A donor with three different masses

The masses along x, y and z are 1, 5/3 and 4. In effective atomic units H = ½p_x² + 0.3p_y² + 0.125p_z² − 1/r. Enclose E, the second level with even parity under x → −x, even parity under y → −y and even parity under z → −z, in the 3D continuum.

Bounds are rounded outwards (lower ones down, upper ones up). Gaps and percentages come from the printed numbers.

Lowering every inverse mass to 0.25 leaves a Coulomb level with n = 2, so E ≥ −1/(2·0.25·2²) ≥ −0.5000.

To prove E ≥ ε, show that H − ε has at most one negative eigenvalue. For a share t of the kinetic energy, write H − ε = [t(p² + λ²)/2 − 1/r] + W. The bracket is diagonal in the Sturmians, which are Coulomb functions with the common exponent λ and ⟨1/r⟩ = 1. Its entries are tλn − 1, with n = radial nodes + ℓ + 1, so only the first few are negative. W is a sum of squares ‖Xψ‖². Projecting each Xψ on a few Sturmians can only lower it, and leaves a finite matrix (Bazley–Fox).

Take t = 0.25, λ = 1.6 and ε = −0.3201, so that W = 0.375p_x² + 0.175p_y² + 0.0001. Drop the last term, which is positive. Let c₁ to c₈ be ψ's coefficients on (nℓ, abs(m)) = (1s, 0), (2s, 0), (3s, 0), (3d, 2), (3d, 0), (4s, 0), (4d, 2), (4d, 0). The bracket is nonnegative on all others, and on these it gives
  −0.6c₁² − 0.2c₂² + 0.2c₃² + 0.2c₄² + 0.2c₅² + 0.6c₆² + 0.6c₇² + 0.6c₈².
Projected on n ≤ 3, the term in p_x² adds
  0.18000(c₁ + (√2/3)c₂ − (√3/3)c₃ − √2 c₄ + (√6/3)c₅ − (1/3)c₆ − (√3/3)c₇ + (1/3)c₈)²
  + 0.20000(c₂ − (√2/2)c₆ − (√6/2)c₇ + (√2/2)c₈)².
The term in p_y² adds
  0.084000(c₁ + (√2/3)c₂ − (√3/3)c₃ + √2 c₄ + (√6/3)c₅ − (1/3)c₆ + (√3/3)c₇ + (1/3)c₈)²
  + 0.093333(c₂ − (√2/2)c₆ + (√6/2)c₇ + (√2/2)c₈)².
The sum has the diagonal −0.336, 0.152, 0.288, 0.728, 0.376, 0.776, 1.13, 0.776. Eliminating c₈ down to c₁ gives the pivots 0.776, 1.11, 0.729, 0.364, 0.659, 0.243, 2.9e-4, −4.37. With only one negative pivot, E ≥ −0.3201.

Now every square is projected on n ≤ N + 1 and ℓ ≤ max ℓ + 1. The upper bound is Rayleigh–Ritz's on n ≤ N, with its own λ, and both are checked in interval arithmetic.
N | max ℓ | functions | λ | t | lower | upper | gap/binding | seconds, given λ
2 | 1 | 2 | 1.6 | 0.25 | −0.321 | −0.202 | 0.49 | 0.05
3 | 2 | 5 | 1.5 | 0.25 | −0.304 | −0.214 | 0.37 | 0.04
5 | 4 | 14 | 1.5 | 0.23 | −0.259 | −0.2360 | 0.095 | 0.05
7 | 6 | 30 | 1.5 | 0.21 | −0.2482 | −0.2397 | 0.035 | 0.05
10 | 9 | 70 | 1.5 | 0.21 | −0.2433 | −0.24078 | 0.010 | 0.07
14 | 10 | 154 | 1.5 | 0.21 | −0.24176 | −0.240895 | 0.0036 | 0.1
20 | 12 | 336 | 3 | 0.053 | −0.24116 | −0.240917 | 0.0010 | 0.4
28 | 15 | 672 | 4 | 0.03 | −0.240990 | −0.240920 | 2.9e-4 | 1
The binding energy obeys 0.240920 ≤ −E ≤ 0.240990, and relative gaps use its lower end. The earlier lower bounds fall short of the best upper one by 108% (heaviest mass) and 33% (the worked projection).

At N = 14 and ε = −0.24176, W = 0.395p_x² + 0.195p_y² + 0.02p_z² + 0.00551. Without the term in p_x², the bound is −0.41; without p_y², the bound is −0.339; without p_z², the bound is −0.259.

Keeping only the lowest angular momenta, at N = 14 and the same λ, with t searched afresh:
max ℓ | its weight in ψ at N = 28 (uncertified) | lower | upper
0 | 0.9248 | −0.281 | −0.202
2 | 0.0671 | −0.2465 | −0.2346
4 | 0.0073 | −0.2422 | −0.24012
6 | 7.0e-4 | −0.24179 | −0.24081
8 | 6.2e-5 | −0.24176 | −0.24088

The best Ritz function's moments (uncertified) are ⟨1/r⟩ ≈ 0.482, ⟨x²⟩ ≈ 4.26, ⟨y²⟩ ≈ 3.44, ⟨z²⟩ ≈ 3.39, ⟨p_x²⟩ ≈ 0.154, ⟨p_y²⟩ ≈ 0.242 and ⟨p_z²⟩ ≈ 0.730.

Other levels, bounded the same way:
sector | level | lower | upper | level − E ≥ | ≤
even in x, even in y, odd in z | 1 | −0.29923 | −0.29921 | −0.05831 | −0.05822
even in x, odd in y, even in z | 1 | −0.21647 | −0.21646 | 0.02445 | 0.02453
even in x, odd in y, odd in z | 1 | −0.11870 | −0.11868 | 0.12222 | 0.12231
even in x, even in y, even in z | 1 | −0.89944 | −0.89934 | −0.65852 | −0.65835

Varying the mass along z:
mass along z | binding at least | at most
1.2 | 0.15797 | 0.15804
2.8 | 0.21109 | 0.21123
4 | 0.24092 | 0.24099
5.6 | 0.27426 | 0.27440